Six impenetrable particles of unequal masses

Point particles of masses 2, 2, 6, 3, 3 and 6 keep that order in a hard box of length 1. H = −Σ(1/mᵢ)∂ᵢ², and ψ vanishes at every contact, so this is a billiard in a 6-simplex. Bound its ground energy E, in units of π².

Bounds are rounded outwards (lower ones down, upper ones up). Percentages come from the printed bounds.

Equal masses m are free fermions with E = 91/m, and adding mass lowers E, so 91/6 ≤ E ≤ 91/2.

Let s₀, …, s₆ be the gaps. Their product φ is positive, and its local energy Hφ/φ, whose minimum is a lower bound (Barta), is 1/(s₀s₁) + 1/(s₁s₂) + 1/(3s₂s₃) + 2/(3s₃s₄) + 2/(3s₄s₅) + 1/(3s₅s₆). Apply AM–GM with the weights (8, 6, 3, 6, 5, 5)/33. The resulting monomial is least at s = (8, 14, 9, 9, 11, 10, 5)/66, so π²E ≥ 8×33³/(5⁵·8⁸·9¹⁸·10¹⁰·11¹¹·12⁶·14¹⁴·15⁵·16⁸·18⁹·30⁵)^(1/33), or E ≥ 17.78.

Dropping the kinetic energy of every (k + 1)-th particle turns it into a wall that may stand anywhere. A block between walls costs e/length², and by Hölder the blocks together cost at least (Σ∛e)³. Unequal blocks are triangles and tetrahedra, certified by finite elements. Their e and all cube roots are rounded down.

k | frozen particles | blocks' masses and e | cost
1 | 1, 3, 5 | (2) 1/2; (3) 1/3; (6) 1/6 | (0.793 + 0.693 + 0.550)³ ≥ 8.439
1 | 2, 4, 6 | (2) 1/2; (6) 1/6; (3) 1/3 | (0.793 + 0.550 + 0.693)³ ≥ 8.439
2 | 1, 4 | (2, 6) 1.555; (3, 6) 1.214 | (1.158 + 1.066)³ ≥ 11.00
2 | 2, 5 | (2) 1/2; (6, 3) 1.214; (6) 1/6 | (0.793 + 1.066 + 0.550)³ ≥ 13.98
2 | 3, 6 | (2, 2) 5/2; (3, 3) 5/3 | (1.357 + 1.185)³ ≥ 16.42
3 | 1, 5 | (2, 6, 3) 4.622; (6) 1/6 | (1.665 + 0.550)³ ≥ 10.86
3 | 2, 6 | (2) 1/2; (6, 3, 3) 3.752 | (0.793 + 1.553)³ ≥ 12.91
3 | 3 | (2, 2) 5/2; (3, 3, 6) 3.752 | (1.357 + 1.553)³ ≥ 24.64
3 | 4 | (2, 2, 6) 5.063; (3, 6) 1.214 | (1.717 + 1.066)³ ≥ 21.55

Each particle moves in k of its k + 1 rows, so E ≥ 8.439 + 8.439 ≥ 16.87, E ≥ (11.00 + 13.98 + 16.42)/2 ≥ 20.70 and E ≥ (10.86 + 12.91 + 24.64 + 21.55)/3 ≥ 23.32. From above, try Πsᵃ, with a power a for each gap.

gap | adjacent Σ1/m | a | Σ(1/m)/(2a − 1) | mean s
s₀ | 1/2 | 5/4 | 1/3 | 3.5/26 = 0.135
s₁ | 1/2 + 1/2 = 1 | 7/4 | 2/5 | 4.5/26 = 0.173
s₂ | 1/2 + 1/6 = 2/3 | 3/2 | 1/3 | 4/26 = 0.154
s₃ | 1/6 + 1/3 = 1/2 | 5/4 | 1/3 | 3.5/26 = 0.135
s₄ | 1/3 + 1/3 = 2/3 | 3/2 | 1/3 | 4/26 = 0.154
s₅ | 1/3 + 1/6 = 1/2 | 5/4 | 1/3 | 3.5/26 = 0.135
s₆ | 1/6 | 1 | 1/6 | 3/26 = 0.115

With Σ(2a + 1) = 26 and the fourth column's sum, Dirichlet's integral gives π²E ≤ 25×24×(67/30)/4. A polynomial factor improves on it:

degree | terms | E ≤ | excess over 24.64 | time
0 | 1 | 33.95 | 38% | 3 ms
1 | 7 | 33.58 | 36% | 4 ms
2 | 28 | 31.01 | 26% | 5 ms
3 | 84 | 30.44 | 24% | 10 ms

So 24.64 ≤ E ≤ 30.44, where the lower bound is the cost of freezing particle 3, since each row is a bound by itself. The last trial state has the mean gaps (0.138, 0.177, 0.155, 0.140, 0.153, 0.138, 0.099).